One electron on the bare nuclei of C₃H₆O₂ (SMILES CC(=O)CO)

The 11 nuclei of C₃H₆O₂ are fixed by this idealized Z-matrix, in bohr and degrees:
C1
C2 C1 2.85
O3 C2 2.35 C1 122
C4 C2 2.9 C1 117 O3 180
O5 C4 2.7 C2 112 C1 −175
H6 C1 2.05 C2 110 O3 120
H7 C1 2.05 C2 110 O3 −120
H8 C1 2.05 C2 110 O3 0
H9 C4 2.05 C2 109 C1 65
H10 C4 2.05 C2 109 C1 −55
H11 O5 1.85 C4 106 C2 −10
One nonrelativistic electron in ℝ³ has H = −½Δ − Σ Zᵢ/rᵢ in atomic units. We enclose the deepest levels of this ion, C₃H₆O₂³⁹⁺.

Bounds are rounded outwards (lower ones down, upper ones up). Percentages come from the printed numbers.

Near a nucleus Z, the other 10 attract by Φ + U₁ + U₂ + …, where the multipole Uₗ has the angular mean square (Mₗrˡ)²/(2l+1), so M₁ is the field. Its 1s level should be near e = −Z²/2 − Φ. Distances are shown rounded, but all sums use them unrounded.
C1: Φ = 6/2.85 + 8/4.55 + 6/4.90 + 8/7.24 + 3×1/2.05 + 1/5.45 + 1/5.31 + 1/7.24 ≈ 8.163, so e ≈ −26.163. The fields, 0.74 from C2, 0.39 from O3, 0.25 from C4, 0.24 from H6 and 6 more, combine to M₁ = 1.26; M₂ = 0.261 and M₃ = 0.207.
C2: Φ = 6/2.85 + 8/2.35 + 6/2.9 + 8/4.64 + 3×1/4.04 + 2×1/4.06 + 1/4.41 ≈ 10.763, so e ≈ −28.763. The fields, 1.4 from O3, 0.74 from C1, 0.71 from C4, 0.37 from O5 and 6 more, combine to M₁ = 0.653; M₂ = 0.677 and M₃ = 0.365.
O3: Φ = 6/4.55 + 6/2.35 + 6/4.58 + 8/5.15 + 2×1/5.88 + 1/4.80 + 1/5.83 + 1/5.93 + 1/4.03 ≈ 7.872, so e ≈ −39.872. The fields, 1.1 from C2, 0.30 from O5, 0.29 from C1, 0.29 from C4 and 6 more, combine to M₁ = 1.86; M₂ = 0.534 and M₃ = 0.199.
C4: Φ = 6/4.90 + 6/2.9 + 8/4.58 + 8/2.7 + 2×1/5.39 + 1/6.64 + 2×1/2.05 + 1/3.67 ≈ 9.773, so e ≈ −27.773. The fields, 1.1 from O5, 0.71 from C2, 0.38 from O3, 0.25 from C1 and 6 more, combine to M₁ = 1.15; M₂ = 0.339 and M₃ = 0.274.
O5: Φ = 6/7.24 + 6/4.64 + 8/5.15 + 6/2.7 + 1/7.90 + 1/7.81 + 1/8.68 + 2×1/3.87 + 1/1.85 ≈ 7.323, so e ≈ −39.323. The fields, 0.82 from C4, 0.30 from O3, 0.29 from H11, 0.28 from C2 and 6 more, combine to M₁ = 1.55; M₂ = 0.352 and M₃ = 0.164.

Cutting space into disjoint balls and their exterior, with Neumann conditions, lowers every level. For a nucleus alone in a ball of radius d, the slopes of hydrogen's regular s and p solutions at Zd give floors, in units of Z²: O (d = 1) has its first two levels above −0.501×64 and −0.159×64; C (d = 0.9) has its first two levels above −0.504×36 and −0.183×36; H (d = 0.6) has no level under −2.557. In C2's ball the others attract by at most Σ Z/(distance − 0.9) ≈ 6/1.95 + 8/1.45 + 6/2 + 8/3.74 + 3×1/3.14 + 2×1/3.16 + 1/3.51, which rounds up to 15.7. The exterior's potential is harmonic, so it is lowest on some ball's surface. For each ball, here are that attraction, the floors under its first two levels, and the floor under the potential on its surface.
ball | others | first | second | surface
C1 | 11.3 | −29.5 | −17.9 | −18.0
C2 | 15.7 | −33.9 | −22.3 | −22.4
O3 | 11.2 | −43.3 | −21.4 | −19.2
C4 | 13.9 | −32.1 | −20.5 | −20.6
O5 | 10.4 | −42.5 | −20.6 | −18.4
H11 (the worst H) | 14.1 | −16.7 | – | −15.8
So at most 5 levels lie under ρ = −22.4, set by C2's surface, and the ground energy is at least −43.3, against −800 for the united atom.

With that count, Temple's lower bound lies about σ²/(−22.4 − e) under the energy of a trial function with variance σ². A plain 1s has σ² ≈ M₁²/Z² + 9M₂²/2Z⁴ + 45M₃²/Z⁶. The factor 1 + Σ Uₗ(1/(lZ²) + r/((l+1)Z)), over l ≤ L, cancels those multipoles and gains about 9M₁²/4Z⁴ + 15M₂²/2Z⁶ + 525M₃²/8Z⁸.
C1: σ² ≈ 1.26²/36 + 0.261²/288 + 0.207²/1037 ≈ 0.044, and with every remainder bounded it is at most 0.046, costing 0.046/3.76 = 0.012. Polarizing gains 0.0028 + 1.1×10⁻⁵ + 1.7×10⁻⁶, and leaves σ² ≤ 0.00055, 0.00015, 8.7×10⁻⁵ for L = 1, 2, 3.
C2: σ² ≈ 0.653²/36 + 0.677²/288 + 0.365²/1037 ≈ 0.014, and with every remainder bounded it is at most 0.014, costing 0.014/6.36 = 0.0022. Polarizing gains 0.00074 + 7.4×10⁻⁵ + 5.2×10⁻⁶, and leaves σ² ≤ 0.0019, 0.00020, 3.1×10⁻⁵ for L = 1, 2, 3.
O3: σ² ≈ 1.86²/64 + 0.534²/910 + 0.199²/5825 ≈ 0.054, and with every remainder bounded it is at most 0.055, costing 0.055/17.5 = 0.0031. Polarizing gains 0.0019 + 8.2×10⁻⁶ + 1.5×10⁻⁷, and leaves σ² ≤ 0.00047, 3.9×10⁻⁵, 2.9×10⁻⁵ for L = 1, 2, 3.
C4: σ² ≈ 1.15²/36 + 0.339²/288 + 0.274²/1037 ≈ 0.037, and with every remainder bounded it is at most 0.038, costing 0.038/5.37 = 0.0071. Polarizing gains 0.0023 + 1.8×10⁻⁵ + 2.9×10⁻⁶, and leaves σ² ≤ 0.00058, 0.00016, 6.1×10⁻⁵ for L = 1, 2, 3.
O5: σ² ≈ 1.55²/64 + 0.352²/910 + 0.164²/5825 ≈ 0.038, and with every remainder bounded it is at most 0.038, costing 0.038/16.9 = 0.0022. Polarizing gains 0.0013 + 3.5×10⁻⁶ + 1.1×10⁻⁷, and leaves σ² ≤ 0.00020, 2.0×10⁻⁵, 1.5×10⁻⁵ for L = 1, 2, 3.

Lehmann's method treats the 5 functions together: if (H−λ)(H−ρ) is negative on the span of m of them, m levels lie between λ and ρ. Terms between sites are bounded by Cauchy–Schwarz. This and Ritz's upper bounds take 0.7 s of interval arithmetic. The table has each level's enclosure without polarization, its widths before rounding as L grows, and the best enclosure.
level | near | L=0 | widths at L=1, 2, 3 | best | width/Φ
1 | O3 | [−39.8754, −39.8722] | 3×10⁻⁵, 2×10⁻⁶, 1×10⁻⁶ | [−39.874183, −39.874180] | 4×10⁻⁵%
2 | O5 | [−39.3253, −39.3230] | 1×10⁻⁵, 1×10⁻⁶, 7×10⁻⁷ | [−39.3243454, −39.3243445] | 1×10⁻⁵%
3 | C2 | [−28.7654, −28.7631] | 0.0003, 3×10⁻⁵, 6×10⁻⁶ | [−28.764021, −28.764015] | 6×10⁻⁵%
4 | C4 | [−27.7801, −27.7729] | 0.0001, 3×10⁻⁵, 1×10⁻⁵ | [−27.77534, −27.77532] | 0.0002%
5 | C1 | [−26.176, −26.163] | 0.0001, 4×10⁻⁵, 2×10⁻⁵ | [−26.16612, −26.16608] | 0.0005%

The O levels spread over at least 0.549, from O3 up to O5. The C levels spread over at least 2.59, from C2 up to C1. To more digits C1's e is in [−26.1632878, −26.1632877], so level 5 lies between 0.00279 and 0.00284 below it. The balls' −43.3 was 8.6% too low.